The best shape of cluster for the attractive Hubbard model on the kagome lattice at n = 7/9

Spin-½ electrons move on an infinite two-dimensional lattice with sites A, B and C in each cell. Each cell's bonds, with the far end's cell offset in brackets, are A–B, A–C, B–C, B–A(1,0), C–A(0,1), B–C(1,−1). Each site has four bonds.

  H = −Σ_bonds t T_ij + Σ_sites U d_i,

with T_ij = Σ_σ (c†_iσ c_jσ + h.c.), n_i = n_i↑ + n_i↓ and d_i = n_i↑ n_i↓. Here t = 1 and U = −1. There are n = 7/9 electrons per site, or 7/3 per cell, and e is the ground-state energy per site.

Which of these clusters of six sites gives the highest lower bound on e? Sites are named by position, so B10 is site B of cell (1,0).
  (a) A00 B00 A01 B01 A10 C10
  (b) A01 B01 B10 C10 A11 C11
  (c) A00 B00 C00 A01 B01 C10
  (d) A00 B00 C00 A01 B01 A10
  (e) B00 C00 A01 B01 A10 C10
  (f) A00 B00 C00 A01 B01 C01
  (g) A01 B01 C01 A02 C10 A11

Bounds are rounded outwards (lower ones down, upper ones up). Gaps come from the printed numbers.

Averaging a ground state over the lattice's symmetries keeps its energy and gives equivalent terms equal means. All sites are equivalent. So if a cluster operator h has the same total coefficient, for each type of term, as one cell of H − μ Σ n_i, then 3e − (7/3)μ = ⟨h⟩, which is at least the lowest level λ of h over all sectors of particle number and Sᶻ. Each bound has its own best μ, and a cluster's means refer to a mixture of the lowest states of h with the right density. A cell has six bonds, so with the sites numbered as listed, equal weights are:
cluster | bonds | shape | weight of a bond | of a site
(a) | 12 25 34 46 56 | path | 6/5 | 1/2
(b) | 12 24 25 34 45 56 | triangle, three dangling sites | 1 | 1/2
(c) | 12 13 23 34 45 56 | triangle, three dangling sites | 1 | 1/2
(d) | 12 13 23 26 34 45 | triangle, three dangling sites | 1 | 1/2
(e) | 12 15 23 34 46 56 | 6-ring | 1 | 1/2
(f) | 12 13 23 34 45 46 56 | two triangles | 6/7 | 1/2
(g) | 12 13 23 25 26 34 56 | two triangles, one dangling site | 6/7 | 1/2

Upper bounds come from trial states. Uncorrelated sites, filled at random so as to minimize just the on-site terms, have energy −7/18. A Hartree–Fock state with no appreciable local spins and about equal densities on all sites gives e ≤ −1.9115. Separate strips holding 8/9 of the bonds, in matrix-product states of bond dimension 50, give e ≤ −1.7452. A gap is the distance from a lower bound to −1.9115, relative to the energy −7/18 + 1.9115 ≈ 1.5226 gained over the uncorrelated sites.

Each bound is at its best μ. N lists the particle numbers in one optimal mixture, with uncertified probabilities.
cluster | equal weights | optimized weights | gap | N | seconds
(a) | −2.7286 | −2.6372 | 48% | 4 (0.52), 5 (0.30), 6 (0.18) | 0.4
(b) | −2.3498 | −2.2787 | 24% | 4 (0.39), 5 (0.55), 6 (0.06) | 0.2
(c) | −2.6074 | −2.3546 | 29% | 4 (0.646), 5 (0.238), 6 (0.014), 7 (0.039), 8 (0.015), 9 (0.044), others (0.004) | 0.8
(d) | −2.5286 | −2.3099 | 26% | 4 (0.43), 5 (0.47), 6 (0.10) | 0.8
(e) | −2.4073 | −2.4073 | 33% | 4 (0.67), 6 (0.33) | 0.2
(f) | −2.4593 | −2.3241 | 27% | 4 (0.712), 5 (0.070), 6 (0.137), 7 (0.028), 8 (0.036), 9 (0.009), 10 (0.008) | 0.3
(g) | −2.4076 | −2.1151 | 13% | 3 (0.300), 4 (0.033), 5 (0.437), 6 (0.164), 7 (0.061), others (0.005) | 1

Cluster (g) is best after optimization, while with equal weights (b) is best. Reweighting helps (g) most, by 0.2925.

The weights of (a), at μ = −1.68, round to
  h = −1.28(T_12 + T_34)/2 − 2.88(T_25 + T_46)/2 − 1.84 T_56 + 0.03(d_1 + d_3)/2 − 1.21(d_2 + d_4)/2 − 1.82(d_5 + d_6)/2 + 0.21(n_1 + n_3)/2 + 1.85(n_2 + n_4)/2 + 2.98(n_5 + n_6)/2.
With 0, 1, 2, … electrons the lowest levels are about 0.00, −1.37, −2.99, −3.46, −3.990, −3.992, −3.994, −3.38, −2.81, −1.12, 0.40, 3.90, 7.08. The proved minimum gives e ≥ [−3.9945 − 1.68 × 7/3]/3 ≥ −2.6382. A separate certificate, not shown, has less rounded coefficients, and its own minimum over all particle numbers gives −2.6372.

The weights of (b), at μ = −1.19, round to
  h = −2.34(T_12 + T_34 + T_56)/3 − 3.66(T_24 + T_25 + T_45)/3 + 0.16(d_1 + d_3 + d_6)/3 − 3.16(d_2 + d_4 + d_5)/3 + 1.03(n_1 + n_3 + n_6)/3 + 2.54(n_2 + n_4 + n_5)/3.
The levels are about 0.00, −1.87, −4.050, −4.054, −4.058, −4.060, −4.062, −3.46, −2.85, −0.90, 0.64, 2.60, 4.14. The proved minimum gives e ≥ [−4.0617 − 1.19 × 7/3]/3 ≥ −2.2795. A separate certificate with less rounded coefficients gives −2.2787.

For (g), at μ = −0.86, h is the sum over rows of the coefficient times the average of the operators.
operators | equal share | mean at equal shares (uncertified) | optimized coefficient, rounded
T_ij, total −6:
  T_12 | 1/7 | 0.91 | −1.5
  T_13 | 1/7 | 1.29 | 0
  T_23 | 1/7 | 0.81 | −1.5
  T_25, T_26 | 2/7 | 1.03 | −3
  T_34 | 1/7 | 1.19 | 0
  T_56 | 1/7 | 1.52 | 0
d_i, total −3:
  d_1 | 1/6 | 0.17 | 0
  d_2 | 1/6 | 0.15 | −3
  d_3 | 1/6 | 0.22 | 0
  d_4 | 1/6 | 0.24 | 0
  d_5, d_6 | 1/3 | 0.16 | 0
n_i, total 2.58:
  n_1 | 1/6 | 0.71 | 0
  n_2 | 1/6 | 0.75 | 2.58
  n_3 | 1/6 | 0.91 | 0
  n_4 | 1/6 | 0.76 | 0
  n_5, n_6 | 1/3 | 0.76 | 0
The levels are about 0.00, −1.98, −4.339, −4.339, −4.339, −4.339, −4.339, −4.339, −4.339, −4.339, −4.339, −0.64, 2.16. The proved minimum gives e ≥ [−4.3387 − 0.86 × 7/3]/3 ≥ −2.1152. Keeping more decimals of the minimum gives −2.1151. Equal weights let ⟨T_56⟩ exceed ⟨T_23⟩ by 0.71, and the optimum brings both to about 0.97. Site 4 ends up unused.

The gap 0.2036 of (g) splits among the terms of H by the difference of their uncertified means:
term | coefficient per site | mean in the bound | in the best trial state | part of the gap
T_ij | −2 | 0.968 | 0.880 | 0.176
d_i | −1 | 0.179 | 0.151 | 0.028

Two shapes can share H, each adding its own λ. Pairing (g) with (a), (b), (c), (d), (e) or (f) gains nothing at this precision.

Result: −2.1151 ≤ e ≤ −1.9115, a gap of 13%. The lower bound comes from cluster (g), as worked above.

With U set to zero, the optimized bounds become (a) −2.4779, (b) −2.1165, (c) −2.1895, (d) −2.1469, (e) −2.2223, (f) −2.1574 and (g) −1.9500, so the lead is unchanged.